Five electrons on a sphere

Five electrons move on a continuous sphere of radius R = 0.2 bohr. In units of R and ħ²/mR², and with angular momenta l, H = Σ½lᵢ² + ΣV over ten pairs, with V = 0.2/r along the chord r. E is the lowest level of symmetry ⁴Dᵉ.

Bounds are rounded outwards (lower ones down, upper ones up). Gaps come from the printed numbers.

Shells l = 0, 1, 2, 3, … have energies 0, 1, 3, 6, … This symmetry first occurs in the configuration s²p²d, and has 1, 1, 7, 2, 3, 8, 11, … multiplets at kinetic energies 5, 7, 8, 9, 10, 11, 12, … So r ≤ 2 gives E ≥ 5 + 10 × 0.1 = 6.

In Legendre polynomials 1/r = ΣPₖ and r = 4/3 − (4/5)P₁ − (4/21)P₂ − (4/45)P₃ − … By exchange symmetry and angular momentum J, that state and the first of some other symmetries have these numbers of pairs.
pair | J | ⟨1/r⟩ = ⟨P₀⟩ + ⟨P₁⟩ + … | ⟨r⟩ | ⁴Dᵉ | ⁴Fᵉ | ²Gᵉ | ²Dᵉ
s², symmetric | 0 | 1 | 4/3 | 1 | 1 | 1 | 0
sp, antisymmetric | 1 | 1 − 1/3 = 2/3 | 8/5 | 3 | 3 | 3 | 3
sp, symmetric | 1 | 1 + 1/3 = 4/3 | 16/15 | 1 | 1 | 1 | 1
sd, antisymmetric | 2 | 1 + 0 − 1/5 = 4/5 | 48/35 | 3/2 | 3/2 | 3/2 | 0
sd, symmetric | 2 | 1 + 0 + 1/5 = 6/5 | 136/105 | 1/2 | 1/2 | 1/2 | 0
p², antisymmetric | 1 | 1 + 0 − 1/5 = 4/5 | 48/35 | 1 | 1 | 0 | 3
p², symmetric | 0 | 1 + 0 + 2/5 = 7/5 | 44/35 | 0 | 0 | 0 | 1/3
p², symmetric | 2 | 1 + 0 + 1/25 = 26/25 | 232/175 | 0 | 0 | 1 | 8/3
pd, antisymmetric | 1 | 1 − 1/15 + 1/5 − 9/35 = 92/105 | 48/35 | 9/10 | 0 | 0 | 0
pd, antisymmetric | 2 | 1 + 1/5 − 1/5 − 3/35 = 32/35 | 128/105 | 1/6 | 2/3 | 0 | 0
pd, antisymmetric | 3 | 1 − 2/5 + 2/35 − 3/245 = 158/245 | 1208/735 | 14/15 | 4/3 | 3/2 | 0
pd, symmetric | 3 | 1 + 2/5 + 2/35 + 3/245 = 72/49 | 736/735 | 0 | 0 | 1/2 | 0
For ⁴Dᵉ, first order is 5 + 0.2 × (1.0000 + 2.0000 + 1.3333 + 1.2000 + 0.6000 + 0.8000 + 0.7886 + 0.1524 + 0.6019), so E ≤ 6.696. Bazley's V ≥ Π(ΠV⁻¹Π)⁻¹Π, with Π projecting on this configuration, puts 1/⟨r⟩ for ⟨1/r⟩, giving 5 + 0.2 × (0.7500 + 1.8750 + 0.9375 + 1.0938 + 0.3860 + 0.7292 + 0.6563 + 0.1367 + 0.5679) ≈ 6.426. The untouched levels start at 7, so E ≥ 6.426.

Projecting V + c on all products under a kinetic cut leaves the others above cut − 10c. For example 1/(V + 1.5) ≈ 0.594 − 0.0554P₁ − 0.0451P₂ − 0.0379P₃ − … Against Rayleigh–Ritz there, relative to the Coulomb shift 1.68:
cut | multiplets | c | lower | upper | gap | time
8 | 2 | 0.1 | 6.513 | 6.694 | 11% | 40 ms
11 | 14 | 0.4 | 6.609 | 6.683 | 4.4% | 0.17 s
13 | 33 | 0.6 | 6.621 | 6.682 | 3.6% | 0.32 s
17 | 102 | 1 | 6.639 | 6.680 | 2.4% | 0.84 s
22 | 271 | 1.5 | 6.649 | 6.679 | 1.8% | 4.0 s
At the last cut c = 0 would give 6.619. Altogether 6.649 ≤ E ≤ 6.679. In the trial state's main configurations, the projected (and trial) state has weight 0.997 (0.995) in s²p²d, 0.002 (0.002) in sp²d² and 0.001 (0.001) in p⁴d, and its pairs average P₁ ≈ −0.116 (−0.117), P₂ ≈ −0.024 (−0.025) and P₃ ≈ −0.027 (−0.027).

The same method encloses those other symmetries' lowest levels.
symmetry | first in | first order | lowest level | against E
⁴Fᵉ | s²p²d | 5 + 0.2 × (1.0000 + 2.0000 + 1.3333 + 1.2000 + 0.6000 + 0.8000 + 0.6095 + 0.8599) ≈ 6.681 | [6.630, 6.666] | order undecided
²Gᵉ | s²p²d | 5 + 0.2 × (1.0000 + 2.0000 + 1.3333 + 1.2000 + 0.6000 + 1.0400 + 0.9673 + 0.7347) ≈ 6.775 | [6.701, 6.755] | 0.022 to 0.106 above
²Dᵉ | sp⁴ | 4 + 0.2 × (2.0000 + 1.3333 + 2.4000 + 0.4667 + 2.7733) ≈ 5.795 | [5.713, 5.764] | 0.885 to 0.966 below